Bounds from closed walks for the Hubbard model on a chain with four-rings and five sites per cell at n = 1

Spin-½ electrons move on an infinite one-dimensional lattice with sites A, B, C, D and E in each cell. Each cell's bonds, with the far end's cell offset in brackets, are of three types:
  α: A–E
  β: B–C, C–D, B–C(1), C–D(1)
  γ: B–E, E–D(1)
Coordination numbers are 1 for A, 3 for B, D and E, and 4 for C.

  H = −Σ_bonds t T_ij + Σ_sites U d_i,

with T_ij = Σ_σ (c†_iσ c_jσ + h.c.), n_i = n_i↑ + n_i↓ and d_i = n_i↑ n_i↓. Here t = 1 and U = 10. There is n = 1 electron per site, and e is the ground-state energy per site. What do closed walks prove about e and ⟨d⟩?

Bounds are rounded outwards (lower ones down, upper ones up). Gaps come from the printed bounds, as does the percentage after “at least”, which is rounded down.

The Langer–Mattis bound. The lattice is bipartite, with A, B and D on one side and C and E on the other, so averaging over particle–hole conjugation makes every ⟨n_iσ⟩ = ½. Then b_iσ = (2n_i,−σ − 1)c_iσ has {b, b†} = 1 and ⟨{c, b†}⟩ = 0, so c and b obey Pauli's principle as two orbitals would. Since d = (c†b + b†c)/4 + n_σ/2, H is quadratic in them apart from U/4 per site, and a level ε of the hopping matrix gives the block [[ε, 1.25], [1.25, 0]] for each spin. Filling the negative levels gives
  e ≥ 2.5 − avg √(ε² + 6.25),
where avg is the mean over that matrix's spectrum. The Fermi sea in a staggered magnetic field ±Δ has ⟨d_i⟩ = ¼ − m_i², m_i being its staggered shift of ⟨n_i↑⟩. With |U|m² ≥ 2Δm − Δ²/|U|,
  e ≤ 2.5 + Δ²/10 − avg √(ε² + Δ²).

At wave number k the levels solve ε⁵ − (7 + 4 cos k)ε³ + (4 + 4 cos k)ε = 0. Let w count the walks of j steps to each site. Then Σw², averaged over the start, is M_2j = avg ε^2j.
  From A, by j:
    1: 1 on E. Σw² = 1.
    2: 1 on A, B, D(1). Σw² = 3.
    3: 3 on E; 2 on C, C(1). Σw² = 17.
    4: 7 on B, D(1); 3 on A; 2 on B(−1), D, B(1), D(2). Σw² = 123.
    5: 18 on C, C(1); 17 on E; 4 on C(−1), E(−1), E(1), C(2). Σw² = 1001.
    6: 53 on B, D(1); 26 on B(−1), D, B(1), D(2); 17 on A; 4 on B(−2), A(−1), D(−1), A(1), B(2), D(3). Σw² = 8707.
  From B (and likewise D), by j:
    1: 1 on C, E, C(1). Σw² = 3.
    2: 3 on B, D(1); 1 on B(−1), A, D, B(1), D(2). Σw² = 23.
    3: 8 on C, C(1); 7 on E; 2 on C(−1), E(−1), E(1), C(2). Σw² = 193.
    4: 23 on B, D(1); 12 on B(−1), D, B(1), D(2); 7 on A; 2 on B(−2), A(−1), D(−1), A(1), B(2), D(3). Σw² = 1707.
    5: 70 on C, C(1); 53 on E; 28 on C(−1), C(2); 26 on E(−1), E(1); 4 on C(−2), E(−2), E(2), C(3). Σw² = 15593.
  From C, by j:
    1: 1 on B(−1), B, D, D(1). Σw² = 4.
    2: 4 on C; 2 on C(−1), E(−1), E, C(1). Σw² = 32.
    3: 8 on B(−1), B, D, D(1); 2 on B(−2), A(−1), D(−1), A, B(1), D(2). Σw² = 280.
    4: 32 on C; 20 on C(−1), C(1); 18 on E(−1), E; 4 on C(−2), E(−2), E(1), C(2). Σw² = 2536.
    5: 70 on B(−1), B, D, D(1); 28 on B(−2), D(−1), B(1), D(2); 18 on A(−1), A; 4 on B(−3), A(−2), D(−2), A(1), B(2), D(3). Σw² = 23480.
  From E, by j:
    1: 1 on A, B, D(1). Σw² = 3.
    2: 3 on E; 2 on C, C(1). Σw² = 17.
    3: 7 on B, D(1); 3 on A; 2 on B(−1), D, B(1), D(2). Σw² = 123.
    4: 18 on C, C(1); 17 on E; 4 on C(−1), E(−1), E(1), C(2). Σw² = 1001.
    5: 53 on B, D(1); 26 on B(−1), D, B(1), D(2); 17 on A; 4 on B(−2), A(−1), D(−1), A(1), B(2), D(3). Σw² = 8707.
    6: 158 on C, C(1); 123 on E; 60 on C(−1), C(2); 56 on E(−1), E(1); 8 on C(−2), E(−2), E(2), C(3). Σw² = 78785.
Carried on to j = 6, this gives M_2 = (1 + 2 × 3 + 4 + 3)/5 = 2.8, M_4 = (3 + 2 × 23 + 32 + 17)/5 = 19.6, M_6 = (17 + 2 × 193 + 280 + 123)/5 = 161.2, M_8 = (123 + 2 × 1707 + 2536 + 1001)/5 = 1414.8, M_10 = 12874.8 and M_12 = 119837.2.

In x = ε², the square root has negative even derivatives and positive odd ones. So Gauss's quadrature overestimates its mean, and Radau's, with an extra node at x = 0, underestimates it.
  One Gauss node, at M_2: e ≥ 2.5 − √(2.8 + 6.25) ≥ −0.5084.
  One Radau node, at M_4/M_2 = 7 with weight M_2²/M_4 = 0.4, and Δ = 4.7: 2.5 + 2.209 − (0.6) × 4.7 − (0.4)√(7 + 22.09) gives e ≤ −0.2684.
More nodes are zeros of the orthogonal polynomials P_(j+1) = εP_j − a_j P_(j−1), with a_j = 2.8, 4.2, 100/49, 2126/735, 40558/15945, ≈2.1095. Numbers marked ≈ are rounded from exact fractions, which the later steps use. Each sum is of weight × square root, and its bound is certified from unrounded values.
  Gauss, to M_6: 49x² − 443x + 280 = 0 at 0.68377 and 8.35705; 0.72421 × 2.63321 + 0.27579 × 3.82192 ≈ 2.96104, so e ≥ −0.4611.
  Radau, to M_8, Δ = 4.7: 105x² − 1253x + 2726 = 0 at 2.86196 and 9.07137; 0.46794 × 4.70000 + 0.32636 × 4.99519 + 0.20570 × 5.58224 ≈ 4.97781, so e ≤ −0.2688.
  Gauss, to M_10: 3189x³ − 46167x² + 156128x − 46352 = 0 at 0.32797, 4.68063 and 9.46835; 0.61080 × 2.56476 + 0.22670 × 3.30615 + 0.16250 × 3.96464 ≈ 2.96031, so e ≥ −0.4604.
  Radau, to M_12, Δ = 4.7: 2897x³ − 48051x² + 214760x − 200768 = 0 at 1.26616, 5.67418 and 9.64613; 0.36980 × 4.70000 + 0.30311 × 4.83282 + 0.18604 × 5.26917 + 0.14105 × 5.63348 ≈ 4.97781, so e ≤ −0.2688.
Walks of 16, 24 or 32 steps give −0.4603 ≤ e ≤ −0.2688, in <0.1 s. By Radau's rule the lower formula is at most −0.4602.

Anderson's bound instead spreads one cell of H − μN over equivalent terms of an operator h on the sites A0 B0 C0 E0 C1 D1, numbered from 1, and takes its lowest level over all particle numbers. Sites are named by position, so B1 is site B of cell 1. The best weights, at μ = 5, round to
  h = −T_14 − 4(T_23 + T_25 + T_36 + T_56)/4 − 2(T_24 + T_46)/2 + 10 d_1 + 20(d_2 + d_6)/2 + 10(d_3 + d_5)/2 + 10 d_4 − 5 n_1 − 10(n_2 + n_6)/2 − 5(n_3 + n_5)/2 − 5 n_4.
With 0, 1, 2, … electrons the lowest levels are about 0.00, −7.10, −13.34, −18.37, −22.12, −24.93, −27.039, −24.93, −22.12, −18.37, −13.34, −7.10, 0.00. The proved minimum gives e ≥ [−27.0386 + 5 × 5]/5 ≥ −0.4078.
Below, U varies, and the best bounds' gap is relative to |upper bound|.
U | Langer–Mattis | cluster | upper bound | gap
2.5 | −0.9057 | −0.9082 | −0.7554 | 20%
5 | −0.6952 | −0.6598 | −0.4863 | 36%
10 | −0.4603 | −0.4078 | −0.2688 | 52%
20 | −0.2631 | −0.2219 | −0.1384 | 60%
40 | −0.1377 | −0.1138 | −0.0697 | 63%
The cluster is better at U = 5, 10, 20 and 40. At large U the two formulas tend to −5.6/|U| and −2.8/|U|.

At U = 10, a matrix-product state of bond dimension 100 improves the upper bound to −0.3228, so at least 28% of the gap between the two 32-step bounds lies on the upper side. Thus −0.4078 ≤ e ≤ −0.3228. The lower bound comes from the cluster, as worked above. Since e is concave in U with slope ⟨d⟩, the chord to U = 20 gives ⟨d⟩ ≥ (−0.2219 + 0.3228)/10 ≥ 0.010, and that to U = 5 gives ⟨d⟩ ≤ (−0.3228 + 0.6598)/5 ≤ 0.068. Uncertified, the lower formula's slope is 0.033, and the best trial state has 0.028.